Low levels of a charge with two screening lengths, bounded by tangent power laws

In the continuum in three dimensions, H = −½∇² + V(r) in atomic units, with V(r) = −(30e^(−r) + 10e^(−4r))/r. A level (n,ℓ) has n radial nodes and angular momentum ℓ. Bound (0,0), (0,1), (1,0), (1,1), (0,3), (2,0), (1,2), (1,3) and (3,0), with errors relative to each level's binding energy.

Bounds are rounded outwards (lower ones down, upper ones up). Errors and gaps come from the printed numbers.

Here V′ = 30(1 + r)e^(−r)/r² + 10(1 + 4r)e^(−4r)/r² is positive, and V″ = −30(2 + 2r + r²)e^(−r)/r³ − 20(1 + 4r + 8r²)e^(−4r)/r³. If V is a convex function of h(r), each tangent c + a h lies below V and bounds every level from below, by min–max. Concavity gives upper bounds. Any contact radius t is valid. The tables round the best t, and give the tangent's a and c, the level in the potential a h, and the bound that results. Errors are measured from the middle of the node count's intervals, in the last table.

For h = −1/r, rV″ + 2V′ = −30e^(−r) − 160e^(−4r) is negative, so V is concave in h. Then a = 30(1 + t)e^(−t) + 10(1 + 4t)e^(−4t) and c = 30e^(−t) + 40e^(−4t). The Coulomb levels give E ≤ c − 0.5a²/N², with N = n + ℓ + 1. This is best where t³V′ = 30t(1 + t)e^(−t) + 10t(1 + 4t)e^(−4t) equals N².
level | N | t | a | c | level of a h | upper | error
(0,0) | 1 | 0.025 | 39.944 | 65.45 | −797.76 | −732.3 | 0.15%
(0,1) | 2 | 0.102 | 39.217 | 53.69 | −192.25 | −138.5 | 1.2%
(1,0) | 2 | 0.102 | 39.217 | 53.69 | −192.25 | −138.5 | 2.4%
(1,1) | 3 | 0.25 | 36.563 | 38.08 | −74.27 | −36.1 | 10%
(0,3) | 4 | 0.52 | 30.958 | 22.833 | −29.950 | −7.11 | 15%
(2,0) | 3 | 0.25 | 36.563 | 38.08 | −74.27 | −36.1 | 13%
(1,2) | 4 | 0.52 | 30.96 | 22.83 | −29.95 | −7.1 | 32%
(3,0) | 4 | 0.52 | 30.96 | 22.83 | −29.95 | −7.1 | 43%
No tangent was found that puts (1,3) appreciably below the threshold.

From below, V ≥ −40/r gives E ≥ −800/N²: −800 for (0,0), −200 for (0,1), −200 for (1,0), −88.9 for (1,1), −50.0 for (0,3), −88.9 for (2,0), −50.0 for (1,2), −32.0 for (1,3) and −50.0 for (3,0).

A validated node count gives the true levels. They are shown with the gap between the best bounds above (or the threshold, for want of an upper one), the uncertified mean radius, and the local power 1 + rV″/V′ there:
level | E between | envelope gap | ⟨r⟩ | power
(0,0) | −733.37 and −733.36 | 9.2% | 0.0376 | −1.01
(0,1) | −140.20 and −140.19 | 44% | 0.128 | −1.05
(1,0) | −141.91 and −141.90 | 43% | 0.154 | −1.07
(1,1) | −40.19 and −40.18 | 131% | 0.342 | −1.21
(0,3) | −8.406 and −8.405 | 510% | 0.590 | −1.37
(2,0) | −41.34 and −41.33 | 128% | 0.366 | −1.23
(1,2) | −10.46 and −10.45 | 410% | 0.667 | −1.42
(1,3) | −0.9414 and −0.9413 | 3400% | 1.40 | −1.87
(3,0) | −12.51 and −12.50 | 343% | 0.726 | −1.45

Of the eight steps between these levels in order of energy, the envelopes prove (0,0) < (1,0) and (0,1) < (2,0). Concavity in −1/r itself (Baumgartner–Grosse–Martin) puts (1,0) below (0,1), (2,0) below (1,1) and (1,2) below (0,3), in fact by 1.7, 1.2 and 2.0.